Barta bounds for the 2sσ level of NaLi¹³⁺ at R = 0.8

An electron in ℝ³ has H = −½Δ − 11/r_A − 3/r_B in atomic units, with A and B fixed 0.8 apart. With ξ = (r_A+r_B)/0.8 and η = (r_B−r_A)/0.8, 2sσ is f(ξ)g(η), where f has one node and g has no node. We enclose its energy E without any integral.

Bounds are rounded outwards (lower ones down, upper ones up). Gaps come from the printed bounds.

For E = −(25/8)p², 2r_Ar_B(H−E) acts on fg as the sum of
X = −(ξ²−1)∂² − 2ξ∂ + p²(ξ²−1) − 11.2ξ and Y = −(1−η²)∂² + 2η∂ + p²(1−η²) − 6.4η.
X's second eigenvalue α and Y's lowest β grow with p and cancel at 2sσ, so α + β ≥ 0 at some p proves E ≥ −(25/8)p². Barta's inequality, applied between the nodes, keeps them within the ranges of Xf/f and Yg/g for trial functions with the right numbers of nodes. These ratios have poles unless Xf and Yg vanish at the nodes.

From below, take p = 2.4, t = (ξ−1)/(ξ+1) in [0,1), and f = (ξ+1)^(1.34) e^(−2.4ξ)h(t). Then Xf/f has the term (4.8×2.34 − 11.2)ξ ≥ 0.032, and the rest is −7.772 − 1.7956t − [t(1−t)²h″ + (1 − 8.92t − 1.68t²)h′]/h. Put h = (t−0.11)exp(∫v dt) with v ≈ 0.0088, which makes Xf vanish at 0.11. That makes the rest
1.3101 − 0.0043t − 0.0027t² − (8×10⁻⁵)t³,
which runs from 1.3101 at t = 0 to 1.3031 at 1. Adding the ξ term's 0.032, α ≥ 1.335.
Put g = exp(∫v dη) with v = 2.64 − 0.08η. Then Yg/g = 5.76 − 6.4η − 5.76η² − (1−η²)(6.8896 − 0.4224η + 0.0064η²) + 2η(2.64 − 0.08η)
= −1.1296 − 0.6976η + 0.9632η² − 0.4224η³ + 0.0064η⁴,
whose turning and end values are 0.9600 at η = −1, −1.2919 at 0.58, −1.2798 at 0.97 and −1.2800 at 1. So β ≥ −1.292, α + β ≥ 0.043, and E ≥ −(25/8)(2.4)² ≥ −18.00. Here and below, coefficients are shown rounded, but each step and value uses the exact ones.

From above, take p = 2.37, and f = (ξ+1)^(1.36) e^(−2.37ξ)h(t). Then Xf/f has the term (4.74×2.36 − 11.2)ξ ≤ −0.0136, and the rest is −7.8064 − 1.8496t − [t(1−t)²h″ + (1 − 8.76t − 1.72t²)h′]/h. Put h = (t−0.112)exp(∫v dt) with v ≈ 0.0153, which makes Xf vanish at 0.112. That makes the rest
1.1069 + 0.0615t − 0.0038t² − 0.0002t³,
which runs from 1.1069 at t = 0 to 1.1644 at 1. Adding the ξ term's −0.0136, α ≤ 1.151.
Put g = exp(∫v dη) with v = 3.16 − 0.62η. Then Yg/g = 5.6169 − 6.4η − 5.6169η² − (1−η²)(9.3656 − 3.9184η + 0.3844η²) + 2η(3.16 − 0.62η)
= −3.7487 + 3.8384η + 2.1243η² − 3.9184η³ + 0.3844η⁴,
whose turning and end values are −1.1600 at η = −1, −4.6844 at −0.41, −1.1566 at 0.84 and −1.3200 at 1. So β ≤ −1.156, α + β ≤ −0.005, and E ≤ −(25/8)(2.37)² ≤ −17.55.

At p = 2.4, α's floor 1.335 becomes −4.28 with the node 0.11 at 0.1 and 0.08 with the node 0.11 at 0.12. At p = 2.4, β's floor −1.292 becomes −6.56 without the coefficient 2.64 and −1.47 without the coefficient −0.08. Without (ξ+1)^(1.34), Xf/f would fall like −6.4ξ and give no bound.

Tuning p, the nodes and the polynomials in the two exponents, of the listed degrees in t and η, gives these bounds on E. It starts from a fit to the finite-difference results below. The slack is how far the floors lie under α and β at the true p.
degrees | lower | upper | gap/(−E) | slack under α, β | time
1, 0 | −28.5 | −8.2 | 114% | 0.0004, 5 | 80 ms
1, 1 | −18.0 | −15.7 | 13% | 0.0004, 0.03 | 0.1 s
2, 2 | −17.90 | −17.63 | 1.5% | 6×10⁻⁶, 0.006 | 0.1 s
2, 3 | −17.885 | −17.843 | 0.23% | 6×10⁻⁶, 0.001 | 0.2 s
3, 4 | −17.8837 | −17.8763 | 0.041% | <10⁻⁶, 0.0004 | 0.2 s
4, 6 | −17.88309 | −17.88255 | 0.0030% | <10⁻⁶, 8×10⁻⁵ | 0.4 s
5, 8 | −17.88305 | −17.88294 | 0.00062% | <10⁻⁶, 4×10⁻⁵ | 0.2 s

Finite differences, uncertified, give E ≈ −17.8830 and α = −β ≈ 1.292, with f vanishing at t ≈ 0.110. At degree 2, the best Yg/g touches its floor at 0.65 (weight 0.55) and 1.00 (weight 0.45), the weights being the Lagrange multipliers of the search for the highest floor. As a distribution these have ⟨η⟩ = 0.81 and ⟨η²⟩ = 0.68, against the true 0.81 and 0.69.